Foreseeing from small pieces where a 2-RDM bound needs help: 8 electrons in 7 orbitals of [NC···H···BeH]⁺ with H1 1.10 Å from C and 1.98 Å from Be

The reacting complex [NC···H···BeH]⁺, with H1 1.10 Å from C and 1.98 Å from Be, in a straight line. It lies along z. Bond lengths in Å: C–N 1.14. We keep 8 electrons in 7 localized RHF/6-31G orbitals, and freeze the other 10. Filled in the mean field: 1 = σ(H1–C), 2 = sp(N), 3 = πx(C–N), 4 = πy(C–N). Empty: 5 = πx*(C–N), 6 = πy*(C–N), 7 = σ*(H1–C).

H = Σ h_pq E_pq + ½ Σ (pq|rs)(E_pq E_rs − δ_qr E_ps), where E_pq = a_p†a_q + b_p†b_q, and a and b annihilate up and down electrons. Our bounds are for this finite model, defined by these rounded integrals, with h_pq = h_qp, (pq|rs) = (qp|rs) = (rs|pq) and all others zero. Repulsion integrals under 4 were replaced by their mean field. All energies are in millihartree.
h11 = −3631, h22 = −3886, h33 = −3789, h44 = −3789, h55 = −3528, h66 = −3528, h77 = −2767, h12 = 59, h17 = 368, h27 = 66, h35 = 179, h46 = 179
(11|11) = 669, (11|22) = 238, (11|33) = 372, (11|44) = 372, (11|55) = 395, (11|66) = 395, (11|77) = 677, (22|22) = 776, (22|33) = 476, (22|44) = 476, (22|55) = 521, (22|66) = 521, (22|77) = 250, (33|33) = 521, (33|44) = 480, (33|55) = 531, (33|66) = 492, (33|77) = 389, (44|44) = 521, (44|55) = 492, (44|66) = 531, (44|77) = 389, (55|55) = 563, (55|66) = 519, (55|77) = 413, (66|66) = 563, (66|77) = 413, (77|77) = 733
(13|13) = 21, (14|14) = 21, (15|15) = 32, (16|16) = 32, (17|17) = 170, (23|23) = 41, (24|24) = 41, (25|25) = 63, (26|26) = 63, (27|27) = 5, (34|34) = 21, (35|35) = 163, (36|36) = 16, (37|37) = 16, (45|45) = 16, (46|46) = 163, (47|47) = 16, (56|56) = 22, (57|57) = 24, (67|67) = 24
(11|12) = 6, (11|17) = 11, (11|27) = 20, (11|35) = 117, (11|46) = 117, (22|12) = −7, (22|17) = −41, (22|27) = −41, (22|35) = −178, (22|46) = −178, (33|12) = −9, (33|17) = −82, (33|27) = −14, (33|35) = −27, (33|46) = −25, (44|12) = −9, (44|17) = −82, (44|27) = −14, (44|35) = −25, (44|46) = −27, (55|12) = −9, (55|17) = −89, (55|27) = −16, (55|35) = −39, (55|46) = −35, (66|12) = −9, (66|17) = −89, (66|27) = −16, (66|35) = −35, (66|46) = −39, (77|12) = 7, (77|17) = 28, (77|27) = 20, (77|35) = 121, (77|46) = 121
(12|17) = 11, (13|15) = 25, (13|25) = −4, (13|37) = −17, (13|57) = −20, (14|16) = 25, (14|26) = −4, (14|47) = −17, (14|67) = −20, (15|25) = −11, (15|37) = −20, (15|57) = −25, (16|26) = −11, (16|47) = −20, (16|67) = −25, (17|27) = 8, (17|35) = −34, (17|46) = −34, (23|25) = −47, (23|57) = 4, (24|26) = −47, (24|67) = 4, (25|37) = 7, (26|47) = 7, (27|35) = 19, (27|46) = 19, (34|56) = 20, (35|46) = 131, (36|45) = 16, (37|57) = 19, (47|67) = 19

We want to raise a lower bound on the energy E of the lowest singlet. In a large molecule, trying every condition would be too slow. Can small pieces of it, as in the method of increments, tell us which to add? The variational 2-RDM (two-electron reduced density matrix) lower bound, or bootstrap, is a semidefinite program. Its unknowns are the one- and two-body moments (expectation values), and it minimizes ⟨H⟩ under conditions that the true state meets. The moments that it finds, the minimizer, need not be those of any state. They can be taken real, and averaged over spin rotations and the changes of orbitals' signs that leave H unchanged. We start with the sum rules ⟨N⟩ = 8, ⟨E_pq N⟩ = 8⟨E_pq⟩ and ⟨S²⟩ = 0, and with ⟨O†O⟩ ≥ 0 for every O that removes two electrons (the P condition), adds two (Q) or moves one (G). At each step we try several further conditions, and keep the cheapest that gains at least nine tenths as much as the best.

For orbital 1, say, α1 = a1†a1, β1 = b1†b1, α1′ = 1 − α1, n1 = E11, m1 = 2 − n1, S1 is its spin, and z1, s1 and d1 project on zero, single and double occupation. A configuration lists the number of electrons in each orbital. The upper bound comes from a truncated configuration-interaction (CI) trial state, here multireference CISD (up to two electrons moved from 2222000 or 2211110), at −18450.099. Its main configurations, with their weights rounded down, are 2222000 91.9%, 2211110 2.4%, 2202200 1.8%, 2220020 1.8%, 0222002 0.62%, 2200220 0.20%. We build several such states with the help of full CI, which is affordable here, and pick one with a small error. Full CI also guides the search, by showing how much is left to gain. Numbers are computed in floating point unless they are called proved. Proved bounds are rounded outwards. Unproved energies and gains can be off by 1 in their last digit, as we round them so that they add up. Working uses the printed numbers, an expectation value given without working uses the unrounded moments, and a 0 may be a small number rounded.

We group each empty orbital with the filled one with which it has the largest exchange integral (pq|pq), which gives {1,7}, {2}, {3,5} and {4,6}. A piece is a few of these groups, with the other orbitals frozen at their mean-field occupations. P, Q and G are exact for two electrons or two holes, so the error starts with pairs of groups. We compare them with the lowest singlet of each such piece that has two to four empty orbitals.
piece | filled orbitals | largest integral that excites both | gap
{1,3,5,7} | σ(H1–C) and πx(C–N) | (17|35) = −34 | 1.890
{1,4,6,7} | σ(H1–C) and πy(C–N) | (17|46) = −34 | 1.890
{3,4,5,6} | πx(C–N) and πy(C–N) | (35|46) = 131 | 3.094
If these errors simply added, the whole bound's would be 6.874.

Step 1. P, Q and G give −18461.915, which leaves a gap of 11.816. We show a few of the moments, rounded, in units of 10⁻⁴. We mostly pick ones that differ a lot from the trial state's, or that a test below depends on.
moment | meaning | trial state | minimizer
z1 | σ(H1–C) empty | 69 | 108
m1n5 | holes in σ(H1–C) times electrons in πx*(C–N) | 32 | 189
m1n7 | holes in σ(H1–C) times electrons in σ*(H1–C) | 293 | 426
n5n6 | electrons in πx*(C–N) times electrons in πy*(C–N) | 346 | 614
S3·S4 | spin correlation of πx(C–N) and πy(C–N) | −90 | −152
E31E75 | electrons from σ(H1–C) to πx(C–N) and from πx*(C–N) to σ*(H1–C) | 214 | 296
E53E64 | electrons from πx(C–N) to πx*(C–N) and from πy(C–N) to πy*(C–N) | −2989 | −3323
Against the trial state, the minimizer changes the terms of H that move no electrons by +17.80. Among the others, it saves most on moving two electrons from πx(C–N) and πy(C–N) to πx*(C–N) and πy*(C–N) (−9.02), then a pair from σ(H1–C) to σ*(H1–C) (−5.36), then a pair from πx(C–N) to πx*(C–N) (−3.07).
With K = n5 + n6 + n7 electrons excited, ⟨K(K − 1)⟩/⟨K⟩ would be 1 for double excitations alone. It is 1.13 in the trial state and 1.59 in the minimizer, whose excitations come in larger bunches.

To find the numbered tests, we scan thousands of simple inequalities at the minimizer, and pick a few that it breaks, favouring short ones with a large estimated gain.

Erdahl's T2 condition is ⟨O†O + OO†⟩ ≥ 0 for any sum O of products of a creator followed by two annihilators. The three-body terms cancel.
(1) This tests the amplitude for moving two electrons from σ(H1–C) and πx*(C–N) to πx(C–N) and σ*(H1–C) with the T2 operators u = b1†a1a7, v = b3†a1a5 and w = b4†a1a6, writing (u,v) for ⟨u†v + vu†⟩.
(u,u) = ⟨α1β1′α7 + α1′β1α7′⟩ = ⟨½ m1 − z1 + ⅔ S1·S7⟩ = ½(225) − 108 + ⅔(1) ≈ 5.2
(v,v) = ⟨α1β3′α5 + α1′β3α5′⟩ = ⟨½ m1 − ¼ m1m3 − ¼ m1n5 + ¼ m3n5 + ⅓ S1·S3 + ⅓ S1·S5 + ⅓ S3·S5⟩ = ½(225) − ¼(130) − ¼(189) + ¼(1307) + ⅓(−5) + ⅓(4) + ⅓(−172) ≈ 302
(w,w) = ⟨α1β4′α6 + α1′β4α6′⟩ = ⟨½ m1 − ¼ m1m4 − ¼ m1n6 + ¼ m4n6 + ⅓ S1·S4 + ⅓ S1·S6 + ⅓ S4·S6⟩ = ½(225) − ¼(130) − ¼(189) + ¼(1307) + ⅓(−5) + ⅓(4) + ⅓(−172) ≈ 302
(u,v) = ⟨−a7†b3†b1a5⟩ = ⟨−⅓ E31E75 − ⅙ E71E35⟩ = −⅓(296) − ⅙(−158) ≈ −72
(u,w) = ⟨−a7†b4†b1a6⟩ = ⟨−⅓ E41E76 − ⅙ E71E46⟩ = −⅓(296) − ⅙(−158) ≈ −72
(v,w) = ⟨−a6†b3†b4a5⟩ = ⟨−⅓ E34E65 − ⅙ E64E35⟩ = −⅓(−860) − ⅙(988) = 122
For O = 6u + v + w, (O,O) = 36(5.2) + 302 + 302 + 12(−72) + 12(−72) + 2(122) ≈ −693, which is impossible. The trial state gives 200.

(2) An odd number of electrons in σ(H1–C), πx*(C–N) and σ*(H1–C) leaves a net spin. With Y = m1 − n5 − n7 + 1 and T = S1 − S5 − S7, Y + 2Tz is odd, so its square is at least 1, and averaging over rotations gives 3Y² + 4T² ≥ 3.
⟨Y²⟩ = ⟨1 + 3 m1 − n5 − n7 + 2 z1 + 2 d5 + 2 d7 − 2 m1n5 − 2 m1n7 + 2 n5n7⟩ = 10000 + 3(225) − 876 − 224 + 2(108) + 2(290) + 2(102) − 2(189) − 2(426) + 2(135) = 9615
⟨T²⟩ = ⟨¾ s1 + ¾ s5 + ¾ s7 − 2 S1·S5 − 2 S1·S7 + 2 S5·S7⟩ = ¾(8) + ¾(296) + ¾(20) − 2(4) − 2(1) + 2(−12) = 209
⟨3Y² + 4T² − 3⟩ = 3(9615) + 4(209) − 30000 = −319, which is impossible. The trial state gives 159.

T1 is like T2, but for products of three annihilators. Braces limit O to some orbitals. Doublet or quartet limits O to that spin. We can ask that a few orbitals have a positive reduced density matrix, with only the electron numbers and spins that the other orbitals can complete. Its higher moments are new unknowns, shared with any other condition on those orbitals.
A condition's cost is its number of Lagrange multipliers: one for an equation or inequality, and r(r + 1)/2 for each spin block with r rows, which makes 3724 for P, Q and G. Its gain is the rise in the bound when we add it and solve again. Its gain in its piece is defined in the same way, for the piece made of its own orbitals, with the conditions kept so far that lie there.
condition | cost | gain in its piece | gain
T1 on {1,3,5,7} | 220 | 1.857 | 0.523
T1 on {1,4,6,7} | 220 | 1.857 | 0.523
quartet T2 on {1,4,6,7} | 300 | 1.857 | 0.529
quartet T2 on {3,4,5,6} | 300 | 0.908 | 0.919
density matrix of {1,3,5,7} | 902 | 1.890 | 1.657
density matrix of {3,4,5,6} | 902 | 3.094 | 2.061
We keep the density matrix of {3,4,5,6}, and the gap falls to 9.755.

Step 2.
moment | meaning | trial state | minimizer
d7 | σ*(H1–C) doubly occupied | 66 | 102
m1n7 | holes in σ(H1–C) times electrons in σ*(H1–C) | 293 | 425
n5n7 | electrons in πx*(C–N) times electrons in σ*(H1–C) | 26 | 189
n6n7 | electrons in πy*(C–N) times electrons in σ*(H1–C) | 26 | 189
E71² | a pair from σ(H1–C) to σ*(H1–C) | −1569 | −1895
⟨K(K − 1)⟩/⟨K⟩ is 1.46, against 1.13 in the trial state.

The negative eigenvalues of the whole T1 matrix, over spin orbitals, add up to −1182 in those units, with most weight on products of the orbitals 137 (16%), 147 (16%), 256 (14%) and 127 (6%). Those of T2 add up to −5900, led by 5†17 (4%), 6†17 (4%), 1†17 (2%) and 2†17 (2%).

(3) The spin of σ*(H1–C) can't pair fully with πx*(C–N) and πy*(C–N) at once. They have spin j ≤ 1, and its product with a spin ½ is at least −(j + 1)/2. So S7·(S5 + S6) ≥ −s7.
⟨s7 + S5·S7 + S6·S7⟩ = 22 + (−18) + (−18) = −14, which is impossible. The trial state gives 13.5.

(4) An odd number of electrons in σ(H1–C), πy(C–N) and σ*(H1–C) leaves a net spin. With Y = m1 + m4 − n7 − 1 and T = S1 + S4 − S7, Y + 2Tz is odd, so 3Y² + 4T² ≥ 3.
⟨Y²⟩ = ⟨1 − m1 − m4 + 3 n7 + 2 z1 + 2 z4 + 2 d7 + 2 m1m4 − 2 m1n7 − 2 m4n7⟩ = 10000 − 225 − 747 + 3(226) + 2(109) + 2(220) + 2(102) + 2(92) − 2(425) − 2(128) = 9646
⟨T²⟩ = ⟨¾ s1 + ¾ s4 + ¾ s7 + 2 S1·S4 − 2 S1·S7 − 2 S4·S7⟩ = ¾(6) + ¾(307) + ¾(22) + 2(−5) − 2(0) − 2(14) ≈ 213
⟨3Y² + 4T² − 3⟩ = 3(9646) + 4(213) − 30000 = −210, which is impossible. The trial state gives 180.

T2′ extends T2 by letting each of its two squares add its own single annihilators, on any of the same orbitals, to O.
condition | cost | gain in its piece | gain
T1 on {1,3,5,7} | 220 | 1.857 | 0.681
T1 on {3,4,5,6} | 220 | 0.000 | 0.000
quartet T2 on {1,4,6,7} | 300 | 1.857 | 0.829
T1 on {2,3,4,5,6} | 875 | 0.122 | 0.107
density matrix of {1,3,5,7} | 902 | 1.890 | 1.749
quartet T2 on {2,3,4,5,6} | 1275 | 0.000 | 0.185
T2′ on {1,4,6,7} | 2928 | 1.890 | 1.284
T2′ on {3,4,5,6} | 2928 | 0.000 | 0.000
The last addition has raised the gain of quartet T2 on {1,4,6,7} from 0.529 to 0.829. We keep the density matrix of {1,3,5,7}, and the gap falls to 8.006.

Step 3.
moment | meaning | trial state | minimizer
d7 | σ*(H1–C) doubly occupied | 66 | 91
m1n6 | holes in σ(H1–C) times electrons in πy*(C–N) | 32 | 210
n6n7 | electrons in πy*(C–N) times electrons in σ*(H1–C) | 26 | 224
S4·S7 | spin correlation of πy(C–N) and σ*(H1–C) | 0 | 24
E53E64 | electrons from πx(C–N) to πx*(C–N) and from πy(C–N) to πy*(C–N) | −2989 | −3141
⟨K(K − 1)⟩/⟨K⟩ is 1.46, against 1.13 in the trial state.

(5) The spin of πy(C–N) can couple to σ*(H1–C) only while that holds one electron, and S4·S7 is −¾ in a singlet and ¼ in a triplet. So S4·S7 ≤ ¼ s7.
⟨¼ s7 − S4·S7⟩ = ¼(35) − 24 = −15.25, which is impossible. The trial state gives 10.3.

From here on, if no candidate gains much, we also try T2′ on one or two pieces of three groups, which we pick by an estimate on the whole molecule.
condition | cost | gain in its piece | gain
quartet T2 on {1,3,5,7} | 300 | 0.000 | 0.000
quartet T2 on {3,4,5,6} | 300 | 0.000 | 0.000
T1 on {1,2,4,6,7} | 875 | 1.838 | 1.672
density matrix of {1,4,6,7} | 902 | 1.890 | 1.754
quartet T2 on {2,3,4,5,6} | 1275 | 0.000 | 0.166
T2′ on {1,4,6,7} | 2928 | 1.890 | 1.109
We keep T1 on {1,2,4,6,7}, and the gap falls to 6.334.

Step 4.
moment | meaning | trial state | minimizer
z2 | sp(N) empty | 44 | 64
m1n6 | holes in σ(H1–C) times electrons in πy*(C–N) | 32 | 135
n6n7 | electrons in πy*(C–N) times electrons in σ*(H1–C) | 26 | 135
S2·S6 | spin correlation of sp(N) and πy*(C–N) | 1 | 8
E53E64 | electrons from πx(C–N) to πx*(C–N) and from πy(C–N) to πy*(C–N) | −2989 | −3118
Against the trial state, the minimizer changes the terms of H that move no electrons by +11.17. Among the others, it saves most on moving two electrons from πx(C–N) and πy(C–N) to πx*(C–N) and πy*(C–N) (−3.41), then a pair from σ(H1–C) to σ*(H1–C) (−2.35), then a pair from πy(C–N) to πy*(C–N) (−1.93).
⟨K(K − 1)⟩/⟨K⟩ is 1.34, against 1.13 in the trial state.

The negative eigenvalues of T1 add up to −390, led by 137 (18%), 256 (10%), 257 (7%) and 127 (6%). Those of T2 add up to −2755, led by 2†25 (4%), 3†26 (4%), 2†23 (3%) and 5†17 (3%).

(6) The spin of πy*(C–N) can couple to sp(N) only while that holds one electron. So S2·S6 ≤ ¼ s2.
⟨¼ s2 − S2·S6⟩ = ¼(13) − 8 = −4.75, which is impossible. The trial state gives 2.3.

condition | cost | gain in its piece | gain
quartet T2 on {1,3,5,7} | 300 | 0.000 | 0.000
density matrix of {1,4,6,7} | 902 | 1.890 | 0.599
quartet T2 on {1,2,4,6,7} | 1275 | 0.090 | 0.394
quartet T2 on {2,3,4,5,6} | 1275 | 0.000 | 0.067
T2′ on {1,2,3,5,7} | 10455 | 0.118 | 1.083
We keep T2′ on {1,2,3,5,7}, and the gap falls to 5.251.

Step 5.
moment | meaning | trial state | minimizer
d6 | πy*(C–N) doubly occupied | 234 | 254
m1n6 | holes in σ(H1–C) times electrons in πy*(C–N) | 32 | 100
n6n7 | electrons in πy*(C–N) times electrons in σ*(H1–C) | 26 | 102
S4·S6 | spin correlation of πy(C–N) and πy*(C–N) | −159 | −171
E53E64 | electrons from πx(C–N) to πx*(C–N) and from πy(C–N) to πy*(C–N) | −2989 | −3092

(7) This tests the spins and occupations of πy(C–N), πx*(C–N) and πy*(C–N) with the T2 operators u = b6†a4a6, v = b7†a4a7 and w = b5†a4a5.
(u,u) = ⟨α4α6β6′ + α4′α6′β6⟩ = ⟨½ n6 − d6 + ⅔ S4·S6⟩ = ½(798) − 254 + ⅔(−171) = 31
(v,v) = ⟨α4α7β7′ + α4′α7′β7⟩ = ⟨½ n7 − d7 + ⅔ S4·S7⟩ = ½(211) − 79 + ⅔(8) ≈ 32
(w,w) = ⟨α4α5β5′ + α4′α5′β5⟩ = ⟨½ n5 − d5 + ⅔ S4·S5⟩ = ½(809) − 254 + ⅔(65) ≈ 194
(u,v) = ⟨−a6†b7†b6a7⟩ = ⟨⅔ S6·S7⟩ = ⅔(−22) ≈ −14.7
(u,w) = ⟨−a5†b6†b5a6⟩ = ⟨⅔ S5·S6⟩ = ⅔(−102) = −68
(v,w) = ⟨−a5†b7†b5a7⟩ = ⟨⅔ S5·S7⟩ = ⅔(−19) ≈ −12.7
For O = 5u + 3v + 2w, (O,O) = 25(31) + 9(32) + 4(194) + 30(−14.7) + 20(−68) + 12(−12.7) ≈ −114, which is impossible. The trial state gives 82.

condition | cost | gain in its piece | gain
T1 on {3,4,5,6} | 220 | 0.000 | 0.000
T1 on {1,2,3,5,7} | 875 | 0.000 | 0.003
density matrix of {1,4,6,7} | 902 | 1.890 | 0.463
quartet T2 on {2,3,4,5,6} | 1275 | 0.000 | 0.000
T1 on {1,3,4,5,6,7} | 2695 | 1.703 | 0.141
T2′ on {1,3,5,7} | 2928 | 0.000 | 0.000
T2′ on {1,4,6,7} | 2928 | 1.890 | 0.087
T2′ on {1,2,4,6,7} | 10455 | 0.143 | 0.605
We keep T2′ on {1,2,4,6,7}, and the gap falls to 4.646.

Step 6.
moment | meaning | trial state | minimizer
m2 | holes in sp(N) | 101 | 136
n5 | electrons in πx*(C–N) | 742 | 798
n6 | electrons in πy*(C–N) | 742 | 796
E71² | a pair from σ(H1–C) to σ*(H1–C) | −1569 | −1696
E53E64 | electrons from πx(C–N) to πx*(C–N) and from πy(C–N) to πy*(C–N) | −2989 | −3091

The negative eigenvalues of T1 add up to −61, led by 466 (14%), 355 (12%), 456 (8%) and 167 (7%). Those of T2 add up to −452, led by 4†46 (5%), 6†46 (5%), 5†35 (4%) and 3†35 (4%).

condition | cost | gain in its piece | gain
quartet T2 on {1,4,6,7} | 300 | 1.857 | 0.000
density matrix of {1,4,6,7} | 902 | 1.890 | 0.205
T1 on {1,3,4,5,6,7} | 2695 | 1.703 | 0.049
T2′ on {3,4,5,6} | 2928 | 0.000 | 0.000
T2′ on {2,3,4,5,6} | 10455 | 0.191 | 0.244
T2′ on {1,3,4,5,6,7} | 30201 | 2.330 | 1.255
We keep T2′ on {1,3,4,5,6,7}, and the gap falls to 3.391.

At four of the six steps, a condition with the largest gain in its piece also gained most in the whole. But at two of those steps it shared that largest gain with one that did worse in the whole. These six additions cost 53790. Leaving out each addition in turn would lose 0.079, 0.000, 0.005, 0.385, 0.220 and 1.255. So the density matrix of {1,3,5,7} could now be dropped. For comparison, P, Q and G would leave 5.389 with all of T1 at a cost of 6958, or 2.363 with all of T2′ at a cost of 74781.

For the conditions that we kept, the Lagrange multipliers write H as a constant plus terms with nonnegative expectation values (a sum-of-squares certificate, too long to print). Rounding them and the trial state, checking in exact arithmetic and rounding the result outwards proves −18453.490 ≤ E ≤ −18450.098.
Evaluating the certificate in the trial state shows where the remaining gap is, rounded so as to add up: 0.225 in P, 0.361 in Q, 0.930 in G, 0.124 in the density matrix of {3,4,5,6}, 0.008 in the density matrix of {1,3,5,7}, 0.020 in T1 on {1,2,4,6,7}, 0.251 in T2′ on {1,2,3,5,7}, 0.224 in T2′ on {1,2,4,6,7} and 1.248 in T2′ on {1,3,4,5,6,7}. Full CI gives −18451.413, so 1.314 of the gap is the trial state's own error.